Raising a lower bound for paired electrons, a few operators at a time: 4 electrons in 4 orbitals of BCl at 1.39 Å

BCl, with its nuclei 1.39 Å apart along z. We keep 4 electrons in 4 localized RHF/cc-pVDZ orbitals, and freeze the other 18. Filled in the mean field: 1 = sp(B), 2 = πy(B–Cl). Empty: 3 = πx*(B–Cl), 4 = πy*(B–Cl).

We keep only the states in which every orbital is empty or holds a pair (seniority zero), so that each orbital is a pseudospin. Let b_p remove the pair from orbital p, and n_p = b_p†b_p. Operators on different orbitals commute, b_p b_p = 0 and b_p b_p† = 1 − n_p. Then H = Σ ε_p n_p + Σ_(p<q) [V_pq n_p n_q + K_pq (b_p†b_q + b_q†b_p)], where ε is the energy of a pair, V the repulsion of two pairs and K the exchange integral. It is defined by these rounded values, in millihartree, and any others are zero.
ε1 = −2278, ε2 = −2781, ε3 = −2084, ε4 = −2066
V12 = 1093, V13 = 1566, V14 = 1566, V23 = 1349, V24 = 1331, V34 = 1628
K12 = 7, K13 = 72, K14 = 72, K23 = 6, K24 = 56, K34 = 22

E₀ is the lowest energy of this H for 2 pairs. Leaving out states can only raise the energy, so a lower bound for this H is not one for the whole active space. ⟨H⟩ is linear in the moments, the expectation values of normal-ordered products. As H is real, we can take the state to be real, so that a product and its adjoint have the same moment. Minimizing ⟨H⟩ over all values of the moments that meet a chosen set of necessary conditions is a semidefinite program, and gives a lower bound (the moment or sum-of-squares hierarchy, or bootstrap).

The conditions that we impose are:
- Products of occupations have the moments of some probability distribution over determinants with 2 pairs. Any other moment has the box bounds ±0.5.
- The square O†O has ⟨O†O⟩ ≥ 0 for every real combination O of the operators in a chosen basis, so that their moment matrix ⟨A†B⟩ is positive semidefinite. The basis can hold products of b, b† and n on up to two orbitals. The matrix has a block for each change in the number of pairs: b (with nb), b† (with nb†), b†b (with 1, n and nn), bb and b†b†. A moment enters the program when it first appears in H or in a condition, so a larger basis can bring new unknowns. So we test a candidate on the known part of its matrix, leaving out the operators whose products with it are new moments.

This H is small enough to diagonalize, so we do that first. To make a trial state, we take the main kets of the exact lowest state, and optimize and round their amplitudes. This trial state, which we don't normalize, gives an upper bound. Its kets list the orbitals that hold a pair.
ψ = 200|1 2⟩ − 29|2 3⟩ − 29|2 4⟩ − 9|1 4⟩ + 2|3 4⟩
Its energy is U ≈ −3989.517, and its correlation energy, counted from its first ket, is 24. The orbitals hold 1.92, 2.00, 0.04 and 0.04 electrons. By the gap we mean U minus the lower bound, and by a gain or loss a rise or fall of the lower bound. We also use E₀ to judge our progress and decide when to stop.

We start with an empty basis. The bound is then −4201.0.

At each step we look for single operators or small groups that would rule out the current minimizer, and shortlist them, mainly by cheap estimates that use ψ. We try each candidate by solving again, and keep the one that raises the bound most per operator. Those that we show or work through are picked afterwards: the winner, and a sample that favours large gains and violations. Choices are made before rounding, and ties or very near ties are broken arbitrarily. Gains, losses and computed bounds follow from the rounded gaps, so a very small gain or loss shows as zero. Moments, matrix entries, weights and other diagnostics are each rounded from unrounded values, so they can disagree in the last digits, or show as zero when small. Numbers are computed in floating point unless they are called proved. Proved bounds are rounded outwards, and the windows between them come from the printed numbers, as do percentages. By the minimizer we mean the optimal moments, taken near their analytic centre if they aren't unique.

The dual solution is a certificate: it writes ⟨H⟩ as the bound plus nonnegative terms, such as weighted squares. A term's slack is its value in ψ, so the slacks add up to the gap and show where the bound, or ψ, falls short. In a tight certificate, an operator's square can therefore have a large weight only if the operator nearly annihilates ψ. A certificate's split into squares isn't unique, so squares that we quote in different places can come from different splits.

Step 1. The gap is 211.5. We try 22 candidates, and show 6.
(a) The minimizer has ⟨b1†b3⟩ = −0.5 (−0.14 in ψ; coefficient 144 in ⟨H⟩, counting every term with this moment), ⟨n1⟩ = 1, ⟨n3⟩ = 0 and ⟨n1n3⟩ = 0. For O = b1†b3 + 0.4 n1,
⟨O†O⟩ = [⟨n3⟩ − ⟨n1n3⟩] + 0.16⟨n1⟩ + 0.8⟨b1†b3⟩ = 0.00 + 0.16 − 0.40 = −0.24, against 0.062 in ψ.
Adding n1 and b1†b3 would constrain ⟨b1†b3⟩, whose box-bound term has slack 52. They gain 60.8.
(b) The minimizer has ⟨b3†b4⟩ = −0.5 (0.02 in ψ; coefficient 44 in ⟨H⟩), ⟨b1†b4⟩ = −0.5 (−0.14 in ψ; coefficient 144 in ⟨H⟩) and ⟨n4⟩ = 0. For O = b3 + b4 + 0.6 b1,
⟨O†O⟩ = ⟨n3⟩ + ⟨n4⟩ + 0.36⟨n1⟩ + 2⟨b3†b4⟩ + 1.2⟨b1†b3⟩ + 1.2⟨b1†b4⟩ = 0.00 + 0.00 + 0.36 − 1.00 − 0.60 − 0.60 = −1.84, against 0.09 in ψ.
Adding b1, b3 and b4 would constrain ⟨b1†b4⟩, ⟨b1†b3⟩ and ⟨b3†b4⟩, whose box-bound terms have slack 52 + 52 + 23 = 127. They gain 145.0.
Gains from other candidates: b3†b1 and n3 → 60.8; b1† and b2† → 7.0; b1†, b2† and b3† → 73.5; b1†, b2† and b4† → 120.5.
We keep b1, b3 and b4. To see why b3 and b1 go together, note that b3|2 3⟩ = b1|1 2⟩. These kets have amplitudes −29 and 200 in ψ, so they cancel in b3 + 0.14 b1. Its square averages to 0.00004 in ψ, against 0.020 for b3 alone. The new certificate has b1 in the square of b3 + b4 + 0.29 b1, with weight 247, and its cross terms with b1 supply all of the coefficient 144 of ⟨b1†b3⟩ in ⟨H⟩.

Step 2. The gap is 66.5. We try 22 candidates, and show 11.
Terms with most slack, taking at most one from each block: 112(0.5 + ⟨b2†b4⟩) has 51.
(a) The minimizer has ⟨b2†b3⟩ = −0.5 (0.00 in ψ; coefficient 12 in ⟨H⟩), ⟨b2†b4⟩ = −0.5 (−0.04 in ψ; coefficient 112 in ⟨H⟩), ⟨n2⟩ = 1, ⟨n3⟩ = 0.02, ⟨n4⟩ = 0.02 and ⟨b3†b4⟩ = 0.02. For O = b3 + b4 + 0.7 b2,
⟨O†O⟩ = ⟨n3⟩ + ⟨n4⟩ + 0.49⟨n2⟩ + 2⟨b3†b4⟩ + 1.4⟨b2†b3⟩ + 1.4⟨b2†b4⟩ = 0.02 + 0.02 + 0.49 + 0.04 − 0.70 − 0.70 = −0.83, against 0.51 in ψ.
Adding b2 would constrain ⟨b2†b4⟩, ⟨b1†b2⟩ and ⟨b2†b3⟩, whose box-bound terms have slack 51 + 7 + 6 = 64. It gains 60.2.
(b) The minimizer has ⟨b1†b2⟩ = −0.5 (0.01 in ψ; coefficient 14 in ⟨H⟩), ⟨n1⟩ = 0.96 and ⟨n1n2⟩ = 0.96. For O = n1b2† + n2b1†,
⟨O†O⟩ = [⟨n1⟩ − ⟨n1n2⟩] + [⟨n2⟩ − ⟨n1n2⟩] + 2⟨b1†b2⟩ = 0.00 + 0.04 − 1.00 = −0.96, against 0.05 in ψ.
Adding n1b2† and n2b1† would constrain ⟨b1†b2⟩, whose box-bound term has slack 7. They gain 7.0.
(c) The minimizer has ⟨b1†b4⟩ = −0.14. For O = b2† + 0.8 b1† + 0.4 b4†,
⟨O†O⟩ = [1 − ⟨n2⟩] + 0.64[1 − ⟨n1⟩] + 0.16[1 − ⟨n4⟩] + 1.6⟨b1†b2⟩ + 0.8⟨b2†b4⟩ + 0.64⟨b1†b4⟩ = 0.00 + 0.03 + 0.16 − 0.80 − 0.40 − 0.09 = −1.10, against 0.07 in ψ.
Adding b1†, b2† and b4† would constrain ⟨b2†b4⟩ and ⟨b1†b2⟩, whose box-bound terms have slack 51 + 7 = 58. They gain 57.3.
Gains from other candidates: the constant, b1†b2 and b2†b4 → 56.8; the constant, b2†b4 and b3†b2 → 51.5; n2 and b2†b4 → 50.1; b4†b2 and n4 → 34.5; b1†, b2† and n1b2† → 7.0; b1†, n1b2† and n2b1† → 7.0; b2†, b4† and n4b2† → 50.1; b4†, n2b4† and n4b2† → 50.1.
We keep b2.

In tables, O combines the new operators, and perhaps some already in the basis, so that its square has a negative average at the minimizer.

Step 3. The gap is 6.25. We try 22 candidates, and show 8.
The minimizer has ⟨b1†b2⟩ = 0.5 (0.01 in ψ; coefficient 14 in ⟨H⟩), ⟨n1⟩ = 0.93, ⟨n2⟩ = 1 and ⟨n1n2⟩ = 0.93. For O = b2 − 0.9 n1b2 − 0.5 b1,
⟨O†O⟩ = ⟨n2⟩ + 0.81⟨n1n2⟩ + 0.25⟨n1⟩ − 1.8⟨n1n2⟩ − ⟨b1†b2⟩ = 1.000 + 0.753 + 0.233 − 1.674 − 0.500 = −0.188, against 0.28 in ψ.
Adding n1b2 would bring in the new moments ⟨n1b2†b3⟩ and ⟨n1b2†b4⟩. It gains 1.05.
Other candidates:
add | O | ⟨O†O⟩ | in ψ | gain
n1, b2†b1, n2 | b2†b1 − 0.7 n2 + 0.5 n1 | −0.63 | 0.052 | 2.06
b2†b1, n2, n1n2 | b2†b1 − 0.7 n2 + 0.5 n1n2 | −0.63 | 0.051 | 2.06
n2b1 | b1 − 0.9 n2b1 − 0.4 b2 | −0.23 | 0.17 | 2.05
n2b4 | b4 − 0.7 n2b4 + 0.2 b2 | −0.032 | 0.026 | 4.59
b1†, b2†, n1b2† | b1† − 0.7 b2† − 0.7 n1b2† | −1.3 | 0.03 | 2.06
b1†, n1b2† | n1b2† − 0.9 b1† | −0.84 | 0.023 | 2.06
n1b2†, n2b1† | n1b2† − 0.9 n2b1† | −0.84 | 0.023 | 2.06
We keep n2b4.

If a square averages to −v at the minimizer, forcing it up to zero should raise the bound by about kv²/2, where k is its stiffness. A new operator often gains more than that, since it allows other squares too. One extra solve gives the stiffness of every square: 1/k = gᵀ(∇²Φ)⁻¹g, where g is the gradient of that average with respect to the independent moments, and Φ = −μ Σ log det is the interior-point solver's barrier, summed over the blocks and scalar inequalities, at the central path's point with μ = gap/200. These estimates can be a poor guide, so we leave them out at steps where box bounds account for much of the gap, and out of a step's table, or its set of worked examples, if that has an estimate far above the gap.

Step 4. The gap is 1.656. We try 22 candidates, and show 10.
Terms with most slack: the square of b4 + 0.64 n2b4 + 0.33 b3 + 0.29 b1 + … with weight 151 has 1.20; 194⟨n1n4⟩ has 0.38.
(a) The minimizer has ⟨b1†b2⟩ = −0.42 (0.01 in ψ; coefficient 14 in ⟨H⟩), ⟨n1⟩ = 0.96, ⟨n2⟩ = 1.00 and ⟨n1n2⟩ = 0.964. For O = b2 − 0.9 n1b2 + 0.4 b1,
⟨O†O⟩ = ⟨n2⟩ + 0.81⟨n1n2⟩ + 0.16⟨n1⟩ − 1.8⟨n1n2⟩ + 0.8⟨b1†b2⟩ = 1.000 + 0.781 + 0.154 − 1.735 − 0.336 = −0.136, against 0.21 in ψ.
Adding n1b2 would bring in the new moments ⟨n1b2†b3⟩ and ⟨n1b2†b4⟩, and give the enlarged matrix the lowest eigenvalue −0.084, whose eigenvector's square has stiffness 83, which suggests a gain of 0.29. It gains 0.914.
(b) The minimizer has ⟨b1†b2⟩ = −0.42 (0.01 in ψ; coefficient 14 in ⟨H⟩). For A = b1† and B = n1b2†,
⟨A†A⟩ = 1 − ⟨n1⟩ = 0.04
⟨A†B⟩ = ⟨b1†b2⟩ = −0.42, ⟨B†B⟩ = ⟨n1⟩ − ⟨n1n2⟩ = 0
So O = A + B has ⟨O†O⟩ = −0.80, against 0.055 in ψ.
Adding b1† and n1b2† would give eigenvalue −0.41 and stiffness 12, so we expect 1.0. They gain 0.949.
(c) For O = b1 − 0.9 n2b1 + 0.4 b2,
⟨O†O⟩ = ⟨n1⟩ + 0.81⟨n1n2⟩ + 0.16⟨n2⟩ − 1.8⟨n1n2⟩ + 0.8⟨b1†b2⟩ = 0.960 + 0.781 + 0.160 − 1.735 − 0.336 = −0.170, against 0.18 in ψ.
Adding n2b1 would bring in the new moment ⟨n2b1†b3⟩, and give eigenvalue −0.087 and stiffness 77, so we expect 0.29. It gains 0.925.
Gains from other candidates: b2†b1, n2 and n1n2 → 0.949; b2†b1 and b2†b4 → 0.455; b1†, n1b2† and n2b1† → 0.949; b2†, n1b2† and n2b1† → 0.949; b2† and n2b1† → 0.903; n1b2† and n2b1† → 0.949; b1†b2† and b2†b4† → 0.456.
We keep n2b1. Note that n2b1|1 2⟩ = b1|1 2⟩. So this ket of ψ is annihilated by n2b1 − b1. Its square averages to 0.002 in ψ, against 1.0 for n2b1 alone. The new certificate has n2b1 in the square of n2b1 − 0.95 b1 + 0.64 n2b4 − 0.32 b4 + …, with weight 214.

Step 5. The gap is 0.731. We try 22 candidates.
As a check, we then solve for each operator not yet in block b, with these gains: n1b2 → 0.024; n1b3 → 0.000; n1b4 → 0.001; n2b3 → 0.283; n3b1 → 0.000; n3b2 → 0.001; n3b4 → 0.028; n4b1 → 0.018; n4b2 → 0.060; n4b3 → 0.286.
The best of these is also the best of our candidates. We keep n4b3.

Step 6. The gap is 0.445. We try 22 candidates, and show 11.
Terms with most slack: the square of b4 − 0.81 n2b4 + 0.46 b1 + 0.4 b3 + … with weight 317 has 0.39.
(a) The minimizer has ⟨b1†b4⟩ = −0.1376 (−0.1389 in ψ; coefficient 144 in ⟨H⟩), ⟨n2b1†b4⟩ = −0.1398 (−0.1389 in ψ; coefficient 0 in ⟨H⟩), ⟨n1⟩ = 0.9592, ⟨n4⟩ = 0.0225, ⟨n1n2⟩ = 0.95704, ⟨n1n4⟩ = 0.00213 and ⟨n1n2n4⟩ = 0. For O = n2b1 − 0.9 b1 + 0.7 b4 + 0.7 n4b1,
⟨O†O⟩ = ⟨n1n2⟩ + 0.81⟨n1⟩ + 0.49⟨n4⟩ + 0.49⟨n1n4⟩ − 1.8⟨n1n2⟩ + 1.4⟨n2b1†b4⟩ + 1.4⟨n1n2n4⟩ − 1.26⟨b1†b4⟩ − 1.26⟨n1n4⟩ = 1.74606 (diagonal) − 1.74770 (cross terms) = −0.00164, against 0.0011 in ψ.
Adding n4b1 would bring in the new moment ⟨n4b1†b2⟩, and give eigenvalue −0.00056 and stiffness 2900000, so we expect 0.45, except that a gain can't exceed the gap. It gains 0.216.
(b) The minimizer has ⟨b1†b2⟩ = −0.046 (0.01 in ψ; coefficient 14 in ⟨H⟩) and ⟨n2⟩ = 0.998. For O = n2b1† + 0.9 b2† + 0.9 n1b2†,
⟨O†O⟩ = [⟨n2⟩ − ⟨n1n2⟩] + 0.81[1 − ⟨n2⟩] + 0.81[⟨n1⟩ − ⟨n1n2⟩] + 3.6⟨b1†b2⟩ + 1.62[⟨n1⟩ − ⟨n1n2⟩] = 0.041 + 0.002 + 0.002 − 0.166 + 0.003 = −0.118, against 0.069 in ψ.
Adding b2†, n1b2† and n2b1† would give eigenvalue −0.045 and stiffness 1200, so we expect 1.2, except that a gain can't exceed the gap. They gain 0.193.
Gains from other candidates: n1, b1†b4 and n1n2 → 0.124; n1b2 → 0.193; n1b4 → 0.143; b1†, b2† and b4† → 0.308; b1†, b2† and n1b2† → 0.193; b1† and n1b2† → 0.193; b2†, n2b1† and n2b4† → 0.308; n1b2† and n2b1† → 0.193; b1†b2† and b2†b4† → 0.226.
We keep n4b1.

Step 7. The gap is 0.229. We try 23 candidates, and show 10.
Terms with most slack: the square of b4 − 0.99 n2b4 + 0.22 b3 + 0.21 b1 + … with weight 1052 has 0.18.
(a) The minimizer has ⟨n4b1†b2⟩ = −0.004 (0.006 in ψ; coefficient 0 in ⟨H⟩), ⟨n2⟩ = 1.00, ⟨n4⟩ = 0.023, ⟨n1n4⟩ = 0.002, ⟨n2n4⟩ = 0.020, ⟨b2†b4⟩ = −0.046 and ⟨n2b1†b4⟩ = −0.140. For O = n4b1† + n4b2† + 0.2 n2b4†,
⟨O†O⟩ = [⟨n4⟩ − ⟨n1n4⟩] + [⟨n4⟩ − ⟨n2n4⟩] + 0.04[⟨n2⟩ − ⟨n2n4⟩] + 2⟨n4b1†b2⟩ + 0.4⟨n2b1†b4⟩ + 0.4⟨b2†b4⟩ = 0.021 + 0.003 + 0.039 − 0.008 − 0.056 − 0.018 = −0.019, against 0.0005 in ψ.
Adding n4b1†, n2b4† and n4b2† would give eigenvalue −0.011 and stiffness 2400, so we expect 0.15. They gain 0.148.
(b) The minimizer has ⟨n2⟩ = 0.998 and ⟨b1†b4⟩ = −0.140. For O = b2† + n4b1† + 0.2 b4†,
⟨O†O⟩ = [1 − ⟨n2⟩] + [⟨n4⟩ − ⟨n1n4⟩] + 0.04[1 − ⟨n4⟩] + 2⟨n4b1†b2⟩ + 0.4⟨b2†b4⟩ + 0.4⟨b1†b4⟩ = 0.002 + 0.021 + 0.039 − 0.008 − 0.018 − 0.056 = −0.020, against 0.0005 in ψ.
Adding b2†, b4† and n4b1† would give eigenvalue −0.011 and stiffness 2400, so we expect 0.15. They gain 0.146.
Gains from other candidates: the constant, b1†b4 and b2†b4 → 0.139; b1†b4, n2 and b2†b4 → 0.140; b1†, b2† and b4† → 0.103; b1†, n2b4† and n4b2† → 0.145; b2†, n4b1† and n2b4† → 0.146; b4†, n2b1† and n4b2† → 0.145; b4†, n4b1† and n4b2† → 0.148; b1†b2†, b2†b3† and b2†b4† → 0.047.
We keep n4b1†, n2b4† and n4b2†. Note that n4b2†|1 4⟩ = n2b4†|1 2⟩. These kets have amplitudes −9 and 200 in ψ, so they cancel in n4b2† + 0.045 n2b4†. Its square averages to 0.000012 in ψ, against 0.0020 for n4b2† alone. The new certificate has n2b4† in the square of n4b2† + 0.06 n4b1† + 0.05 n2b4†, with weight 193, and its cross terms with n2b4† supply 21 of the coefficient 112 of ⟨b2†b4⟩ in ⟨H⟩.

With 11 operators added, the bound is −3989.598 and the gap is 0.081. We stop here, because little is left to gain in this way.

Gains from completing one block: b†b → 0.059; b → 0.052; b† → 0.059; bb → 0.011; b†b† → 0.058.
Putting every allowed operator into the basis would leave a gap of 0.022.

For a proof in whole numbers, we take the conditions that we chose, and leave out operators or split blocks wherever that loses little. We then search for whole numbers near their sum-of-squares certificate for 20⟨H⟩, by lattice reduction and simulated annealing. Each Gram matrix Z below is given by its lower triangle. It is positive semidefinite, since in Gaussian elimination every pivot is positive, and so Σ Z_AB ⟨A†B⟩ ≥ 0.

n4b1: 13624
n4b3: 2627 13533
b1: −12626 −999 12307
n2b1: 12078 0 −11887 11883
b3: −1628 −8783 1440 0 9410
b4: −2134 1971 1440 −23 440 9338
b2: −175 0 140 −59 120 438 22
Pivots: 13624, 13026, 448, 332, 241, 6.4, 0.12

n4b2†: 14155
n4b1†: 175 107
n2b4†: 682 23 35
Pivots: 14155, 105, 0.12

Subtract the averages of all these from 20⟨H⟩. For example, these coefficients of 20⟨H⟩ split as follows:
⟨b1†b2⟩: 280 = 280 (b)
⟨b1†b3⟩: 2880 = 2880 (b)
⟨b1†b4⟩: 2880 = 2880 (b)
⟨b2†b3⟩: 240 = 240 (b)
⟨b2†b4⟩: 2240 = 876 (b) + 1364 (b†)
⟨b3†b4⟩: 880 = 880 (b)
The part of the remainder that has only occupations is −57867⟨n1⟩ − 55677⟨n2⟩ − 51090⟨n3⟩ − 64920⟨n4⟩ + 33751⟨n1n2⟩ + 31320⟨n1n3⟩ + 43055⟨n1n4⟩ + 26980⟨n2n3⟩ + 40810⟨n2n4⟩ + 36593⟨n3n4⟩ − 24156⟨n1n2n4⟩.
Its values on determinants are −79793 on n1n2, −79787 on n2n3, −79787 on n2n4, −79732 on n1n4, −79417 on n3n4 and −77637 on n1n3.
Every other moment cancels.
So E₀ ≥ −79793/20. The computed bound was −3989.598, so this shorter proof gives up 0.052.

With the trial state, we have proved −3989.650 ≤ E₀ ≤ −3989.516, a window of 0.134, or 0.56% of ψ's correlation energy. Our earlier diagonalization gave E₀ ≈ −3989.539, so the lower bound is off by 0.111 and the upper by 0.023.